A particle in a convex heptagon

The vertices are A(0, 0), B(10, 1), C(10, 3), D(7, 8), E(4, 9), F(3, 9) and G(0, 1). Bound the lowest eigenvalue λ of the continuum −∇² with hard walls.

Bounds are rounded outwards (lower ones down, upper ones up), and mean energies are rounded up. Gaps and errors come from the printed bounds.

Each side has a linear function d that vanishes on it, and a point's distance from it is d/|∇d|.

side | function | length | value at (5, 4) | length/distance
AB | d₁ = 10y − x | √101 | 35 | 101/35
BC | d₂ = 10 − x | 2 | 5 | 2/5
CD | d₃ = 59 − 5x − 3y | √34 | 22 | 17/11
DE | d₄ = 31 − x − 3y | √10 | 14 | 5/7
EF | d₅ = 9 − y | 1 | 5 | 1/5
FG | d₆ = 8x + 3 − 3y | √73 | 31 | 73/31
GA | d₇ = x | 1 | 5 | 1/5

The area is S = 61, the perimeter P = 31.587, and the last column adds up to Q = 8.3003. As 39d₁ + 77d₃ + 53d₆ = 4702, the inradius is R ≤ 4702/(39√101 + 77√34 + 53√73) ≤ 3.635. With j = 2.4048255… the first zero of J₀, the classical inequalities for convex regions give:

name | inequality | bound
Hersch | λ ≥ (π/2R)² | 0.1867
Makai | λ ≥ (πP/4S)² | 0.1654
Faber–Krahn | λ ≥ πj²/S | 0.2978
Pólya–Szegő | λ ≤ j²Q/2S | 0.3935
Pólya | λ ≤ (πP/2S)² | 0.6617

Next, |∇ψ|² = (5/6)(∂yψ)² + (1/10)(2∂xψ + ∂yψ)² + (1/15)(3∂xψ − ∂yψ)². The longest chords in these directions are (87/10)×(0, 1) (between F and (3, 3/10)), (59/13)×(2, 1) (between A and (118/13, 59/13)) and (80/27)×(3, −1) (between B and (10/9, 107/27)). On a chord t×v, the squared derivative along v costs at least π²/t², so λ ≥ π²(250/22707 + 169/34810 + 243/32000) ≥ 0.2315.

Barta's bound is the infimum of −∇²φ/φ for a positive φ. With φ = d₁^0.85 d₂^0.15 d₃^0.75 d₄^0.15 d₅^0.25 d₆^0.85 d₇^0.05 that ratio is

12.8775/d₁² + 0.1275/d₂² + 6.375/d₃² + 1.275/d₄² + 0.1875/d₅² + 9.3075/d₆² + 0.0475/d₇² − 0.255/(d₁d₂) + 31.875/(d₁d₃) + 7.395/(d₁d₄) + 4.25/(d₁d₅) + 54.91/(d₁d₆) + 0.085/(d₁d₇) − 1.125/(d₂d₃) − 0.045/(d₂d₄) + 2.04/(d₂d₆) + 0.015/(d₂d₇) − 3.15/(d₃d₄) − 1.125/(d₃d₅) + 39.525/(d₃d₆) + 0.375/(d₃d₇) − 0.225/(d₄d₅) − 0.255/(d₄d₆) + 0.015/(d₄d₇) − 1.275/(d₅d₆) − 0.68/(d₆d₇).

Exact Bernstein coefficients on 26 triangles show it to be at least 0.209. At (5.2, 4.5), where d = (39.8, 4.8, 19.5, 12.3, 4.5, 31.1, 5.2), it is 0.2094. This bound is below Faber–Krahn's.

Crouzeix–Raviart elements prove λ₂ ≥ 0.803, so Temple's bound is mean − variance/(0.803 − mean). The trial states are d₁d₂d₃d₄d₅d₆d₇ times a polynomial. The mean energy and variance below belong to the polynomial that is best for Temple, and Rayleigh's upper bound has its own.

degree | terms | mean | variance | Temple | Rayleigh | gap/Rayleigh | time
0 | 1 | 0.5051 | 0.260 | no bound | 0.5051 | – | 9 ms
1 | 3 | 0.3921 | 0.04656 | 0.2787 | 0.3806 | 27% | 10 ms
2 | 6 | 0.3901 | 0.04292 | 0.2861 | 0.3591 | 20% | 20 ms
4 | 15 | 0.39421 | 0.03563 | 0.3070 | 0.3462 | 11% | 30 ms
6 | 28 | 0.3959 | 0.03084 | 0.3201 | 0.3429 | 6.6% | 40 ms
8 | 45 | 0.3977 | 0.02925 | 0.3255 | 0.34183 | 4.8% | 70 ms

Lehmann–Goerisch with 1091 quintic finite-element functions gives 0.3412300 ≤ λ ≤ 0.3412302. Measured from the latter, Temple's error at degree 8 is about 26 times Rayleigh's. At E, with 161.6°, ψ grows as r^1.11, but these polynomials as r².